3 fermions (2 up, 1 down) with linear and harmonic forces in 2D

In the 2D continuum (ħ = 1), 3 fermions (2 up, 1 down) have H = Σ pᵢ²/2 + Σ (rᵢⱼ + rᵢⱼ²/10), with 3 pairs. Bound the lowest energy E at zero total momentum.

Final and intermediate bounds are rounded outwards (lower ones down, upper ones up), with their coefficients rounded in the safe direction. Gaps come from the printed numbers.

1. Hall and Post's identity. At zero total momentum Σ pᵢ² = Σ (pᵢ − pⱼ)²/3, so H is 2/3 of a sum over pairs of h = −∇² + 3r/2 + 0.15r². Total spin at least 1/2 makes at least 3·3·1/8 + 3/8 = 3/2 of the 3 pairs triplets on average, and those are odd in r. Odd levels lie higher, so that least number is the worst case.

2. A Coulomb envelope. Positive powers of r are convex in 1/r, so they lie above their tangents, and −∇² − g/r ≥ −g²/(2ℓ + 1)² at angular momentum ℓ.
Touching at r = 0.67, h ≥ −∇² + 2.212005 − 0.7635789/r ≥ 2.212005 − 0.7635789²/1 ≥ 1.6289 for even pairs.
Touching at r = 1.3, h ≥ −∇² + 4.6605 − 3.1941/r ≥ 4.6605 − 3.1941²/9 ≥ 3.5269 for odd pairs.
So E ≥ 1.6289 + 3.5269 ≥ 5.155.

3. Local energies. If φu > 0 and Q = r(h − ε)(φu)/φ ≥ 0, then h ≥ ε at that angular momentum, by Barta's inequality. The polynomial u is the series solution of Q = 0, cut off and rounded down.
Even pairs are lowest at ℓ = 0.
ε = 2.31, φ = exp(−1.1r − 0.15r²): Q = −ru″ − (1 − 2.2r − 0.6r²)u′ + (1.1 − 2.92r + 0.84r² + 0.06r³)u.
Then u = 1 + 1.1r gives Q ≥ 0.71r − 1.712r² + 0.984r³ + 0.066r⁴ ≥ r(r − 0.805)²(1.090 + 0.066r), term by term.
ε = 2.41, φ = exp(−1.5r − 0.15r²): Q = −ru″ − (1 − 3r − 0.6r²)u′ + (1.5 − 4.06r + 0.6r² + 0.06r³)u.
Then u = 1 + 1.5r + 0.67r² gives Q ≥ 0.01r + 0.435r² − 0.957r³ + 0.492r⁴ + 0.0402r⁵ ≥ r²(r − 0.879)²(0.5626 + 0.0402r), term by term.
ε = 2.441, φ = exp(−1.8r − 0.15r²): Q = −ru″ − (1 − 3.6r − 0.6r²)u′ + (1.8 − 5.081r + 0.42r² + 0.06r³)u.
Then u = 1 + 1.8r + 1.159r² + 0.3094r³ gives Q ≥ 0.003r + 0.0006r² + 0.21636r³ − 0.42037r⁴ + 0.19948r⁵ + 0.018564r⁶ ≥ r³(r − 0.94)²(0.234 + 0.018564r), term by term.
Odd pairs are lowest at ℓ = 1.
ε = 4.00, φ = r·exp(−1.1r − 0.15r²): Q = −ru″ − (3 − 2.2r − 0.6r²)u′ + (3.3 − 4.01r + 0.84r² + 0.06r³)u.
Then u = 1 + 1.1r gives Q ≥ 2.04r − 2.92r² + 0.984r³ + 0.066r⁴ ≥ r(r − 1.32)²(1.158 + 0.066r), term by term.
ε = 4.11, φ = r·exp(−1.5r − 0.15r²): Q = −ru″ − (3 − 3r − 0.6r²)u′ + (4.5 − 5.16r + 0.6r² + 0.06r³)u.
Then u = 1 + 1.5r + 0.76r² gives Q ≥ 0.01r + 1.74r² − 2.05r³ + 0.546r⁴ + 0.0456r⁵ ≥ r²(r − 1.57)²(0.6891 + 0.0456r), term by term.
ε = 4.16, φ = r·exp(−1.8r − 0.15r²): Q = −ru″ − (3 − 3.6r − 0.6r²)u′ + (5.4 − 6.2r + 0.42r² + 0.06r³)u.
Then u = 1 + 1.8r + 1.25r² + 0.406r³ gives Q ≥ 1.143r³ − 1.154r⁴ + 0.2455r⁵ + 0.02436r⁶ ≥ r³(r − 1.845)²(0.33538 + 0.02436r), term by term.
The first polynomials give E ≥ 2.31 + 4.00 = 6.31, and the last E ≥ 2.441 + 4.16 = 6.601.

4. A trial state. Fill the unit oscillator's orbitals, labelled by right and left circular quanta: (0,0) (1,0) for spin up; (0,0) for spin down. The pair distribution follows from the form factors ⟨a|e^(ik·r)|b⟩, quoted without e^(−x/2), where x = k²/2. Each mode contributes the Laguerre polynomial Lₙ(y) on the diagonal, and the squared modulus (m!/n!)y^(n−m)[Lₘ^(n−m)(y)]² between m < n quanta, with y = x/2. The squared form factors between different orbitals are x/2 for (0,0)(1,0).
The diagonal form factors sum to 3 − x/2, whose square is 9 − 3x + x²/4.
Exchange removes the sum of all squared moduli, 2 + x²/4 (spin up) and 1 (spin down).
Halving the rest, Σ⟨e^(ik·rᵢⱼ)⟩ = (3 − 3x/2)e^(−x). By Fourier transformation, xʲe^(−x) adds to ⟨rˢ⟩ the Gaussian's value times (−s/2)(1 − s/2)…(j − 1 − s/2).
In Σ⟨rᵢⱼ⟩ the powers of x count as 1, −1/2 times √(π/2), which gives (3 + 3/4)·√(π/2) ≤ 4.7000.
In Σ⟨rᵢⱼ²⟩ the powers of x count as 1, −1 times 2, which gives (3 + 3/2)·2 = 9.
No particle can lose a quantum, so the centre of mass is in its ground state, and the relative motion has the oscillator energy 1 + 2 = 3, half of it kinetic.

5. The upper bound. Stretching that state by t gives ⟨H⟩ ≤ 3/(2t²) + 4.7t + 0.9t². At t = 0.79, E ≤ 6.679.

Result: 6.601 ≤ E ≤ 6.679. Relative to the trial state's kinetic energy, (3/2)/0.79² ≈ 2.40, the gaps are 63.5% (Coulomb envelope), 15.4% (first polynomial) and 3.25% (last polynomial). The pair's numerical solution, which guided each ε, would give 6.658 (uncertified).

Second case. 3 fermions (2 up, 1 down) have H = Σ pᵢ²/2 + Σ (rᵢⱼ + rᵢⱼ²), with 3 pairs.

1. Hall and Post's identity. At zero total momentum Σ pᵢ² = Σ (pᵢ − pⱼ)²/3, so H is 2/3 of a sum over pairs of h = −∇² + 3r/2 + 3r²/2. Total spin at least 1/2 makes at least 3·3·1/8 + 3/8 = 3/2 of the 3 pairs triplets on average, and those are odd in r.

2. A Coulomb envelope.
Touching at r = 0.54, h ≥ −∇² + 2.9322 − 0.909792/r ≥ 2.9322 − 0.909792²/1 ≥ 2.1044 for even pairs.
Touching at r = 1, h ≥ −∇² + 7.5 − 4.5/r ≥ 7.5 − 4.5²/9 = 5.25 for odd pairs.
So E ≥ 2.1044 + 5.25 ≥ 7.354.

3. Local energies.
Even pairs are lowest at ℓ = 0.
ε = 3.43, φ = exp(−r − 0.48r²): Q = −ru″ − (1 − 2r − 1.92r²)u′ + (1 − 2.51r − 0.42r² + 0.5784r³)u.
Then u = 1 + r gives Q ≥ 0.49r − 1.01r² + 0.158r³ + 0.578r⁴ ≥ r(r − 0.68)²(0.944 + 0.578r), term by term.
ε = 3.54, φ = exp(−1.4r − 0.48r²): Q = −ru″ − (1 − 2.8r − 1.92r²)u′ + (1.4 − 3.58r − 1.188r² + 0.5784r³)u.
Then u = 1 + 1.4r + 0.575r² gives Q ≥ 0.513r² − 0.9353r³ + 0.1266r⁴ + 0.3325r⁵ ≥ r²(r − 0.850)²(0.6918 + 0.3325r), term by term.
ε = 3.568, φ = exp(−1.7r − 0.48r²): Q = −ru″ − (1 − 3.4r − 1.92r²)u′ + (1.7 − 4.538r − 1.764r² + 0.5784r³)u.
Then u = 1 + 1.7r + 1.033r² + 0.2851r³ gives Q ≥ 0.25125r³ − 0.49054r⁴ + 0.094570r⁵ + 0.16490r⁶ ≥ r³(r − 0.823)²(0.3659 + 0.16490r), term by term.
Odd pairs are lowest at ℓ = 1.
ε = 6.43, φ = r·exp(−r − 0.48r²): Q = −ru″ − (3 − 2r − 1.92r²)u′ + (3 − 3.59r − 0.42r² + 0.5784r³)u.
Then u = 1 + r gives Q ≥ 1.41r − 2.09r² + 0.158r³ + 0.578r⁴ ≥ r(r − 1.02)²(1.337 + 0.578r), term by term.
ε = 6.54, φ = r·exp(−1.4r − 0.48r²): Q = −ru″ − (3 − 2.8r − 1.92r²)u′ + (4.2 − 4.66r − 1.188r² + 0.5784r³)u.
Then u = 1 + 1.4r + 0.64r² gives Q ≥ 0.02r + 1.24r² − 1.61r³ + 0.0494r⁴ + 0.370r⁵ ≥ r²(r − 1.161)²(0.90854 + 0.370r), term by term.
ε = 6.58, φ = r·exp(−1.7r − 0.48r²): Q = −ru″ − (3 − 3.4r − 1.92r²)u′ + (5.1 − 5.63r − 1.764r² + 0.5784r³)u.
Then u = 1 + 1.7r + 1.10r² + 0.334r³ gives Q ≥ 0.02r + 0.009r² + 0.7208r³ − 0.9137r⁴ + 0.04706r⁵ + 0.1931r⁶ ≥ r³(r − 1.18)²(0.5027 + 0.1931r), term by term.
The first polynomials give E ≥ 3.43 + 6.43 = 9.86, and the last E ≥ 3.568 + 6.58 = 10.148.

4. A trial state. As in the last case.

5. The upper bound. Stretching that state by t gives ⟨H⟩ ≤ 3/(2t²) + 4.7t + 9t². At t = 0.58, E ≤ 10.213.

Result: 10.148 ≤ E ≤ 10.213. Relative to the trial state's kinetic energy, (3/2)/0.58² ≈ 4.46, the gaps are 64.1% (Coulomb envelope), 7.9% (first polynomial) and 1.5% (last polynomial). The pair's numerical solution would give 10.207 (uncertified).